Jaynes–Cummings–Hubbard model on the stacked honeycomb lattice at filling 1/2

Each site of the infinite stacked honeycomb lattice (honeycomb layers directly above one another) holds any number of photons a, and one two-level atom with lowering operator σ, so that n = a†a + σ†σ counts excitations. A site has 3 in-plane bonds and 2 interlayer bonds.
H = −Σ_in-plane K_ij − 0.1 Σ_interlayer K_ij + Σ u_i, with K_ij = a_i†a_j + h.c. and u = −12(a†σ + σ†a).
Bound e, the lowest energy per site at mean density ⟨n⟩ = 1/2.

Bounds and percentage ranges are rounded outwards (lower ends down, upper ends up), and the tail's coefficients down. Gaps and other percentages come from the printed numbers.

Anderson's bound writes H as a sum of overlapping cluster Hamiltonians h, each at least its lowest level. A chemical potential handles the density: replacing u by v = u + 12.1n shifts e by 6.05. Each h conserves N = Σ n, so small N can be diagonalized (levels at or near the minimum are rounded down, to certified floors). For the tail of large N, h is bounded by a sum of one-site floors, since ±K_ij ≤ n_i + n_j, and a tangent to the lower polariton, −12√n, gives u ≥ −27/4 − (16/3)n.
An in-plane bond has h = −K₁₂ + (5/16)(v₁ + v₂). On |σ, σ⟩, |a, σ⟩, |a, a⟩, |aσ, 0⟩, |a², 0⟩ (symmetrized) it is [121/16, −(15/4)√2, 0, 0, 0; −(15/4)√2, 121/16, −(15/4)√2, −1, 0; 0, −(15/4)√2, 121/16, 0, −2; 0, −1, 0, 121/16, −(15/4)√2; 0, 0, −2, −(15/4)√2, 121/16]. For N = 0…3 the lowest levels are 0, −0.502, −0.497, 0.503. For whole n the floor is (107/96)n − 2.1094 ≥ n − 2.1094 on each end, so h ≥ N − 4.2188, which is at least −0.2188 from N = 4 on.
An interlayer bond has 0.1 times the h of an in-plane bond.
So e ≥ −6.05 + 3/2 × (−0.502) − 0.0502 ≥ −6.854.

Trial states bound e from above. The best Gutzwiller product of one-site states that was found has probabilities P(0), P(1), … ≈ 0.522, 0.456, 0.021, 0.001, <0.001, … with |⟨a⟩| = 0.49 and |⟨σ⟩| = 0.38. From its unrounded amplitudes, on-site energy −5.8152 and hopping −0.7607 give e ≤ −6.575. Products of clusters of 2 sites, holding 1/3 of the in-plane bonds, give −6.584. Those of 4 sites, holding 1/2 of the in-plane bonds, give −6.590.

In the table, a cluster's bonds first have equal weights within a class, each with its share of its ends. Then each u, n and bond gets its own weight. The chemical potential is optimized for every entry. Sectors up to the listed N are certified one by one, on symmetric states, which hold the lowest level by Perron–Frobenius. A star is all the bonds at one site. An asterisk means that the tail's floor is reached, so a higher N could do better. Gaps from the reweighted bounds to −6.590 are relative to T = 0.762, the size of the hopping energy in the cluster product.
clusters | sites | N ≤ | states in the largest sector | e ≥ (equal) | e ≥ (reweighted) | gap | seconds
bonds | 2, 2 | 18 | 37 | −6.854 | −6.854 | 35% | 0.2
pairs of adjacent bonds of one class | 3, 3 | 7 | 106 | −6.714 | −6.714 | 16% | 0.4
4-rings | 4 | 8 | 364 | −6.805 | −6.805 | 28% | 0.2
stars | 6 | 18 | 112390 | −11.025* | −6.685* | 12% | 62
two 4-rings on one bond | 6, 6 | 12 | 35871 | −6.740 | −6.696 | 14% | 12

For the stars, leaving the weights of n or of u unoptimized gives −9.645 or −6.934. With all weights free, also making equivalent sites agree on every P(n) up to n = 4 gives −6.675. Thus −6.675 ≤ e ≤ −6.590, and the Gutzwiller bound is too high by 1.9% to 14% of T.

With the hopping scaled by s, using reweighted pairs of adjacent bonds of one class:
s | e ≥ | Gutzwiller e ≤
1/4 | −6.152 | −6.109
1/2 | −6.323 | −6.241
3/4 | −6.511 | −6.396
5/4 | −6.930 | −6.776
3/2 | −7.158 | −6.994
2 | −7.643 | −7.473
As e is concave in s, the true hopping energy at s = 1 is at least (−7.643 + 6.59)/1 = −1.053 and at most (−6.59 + 6.152)/0.75 = −0.584.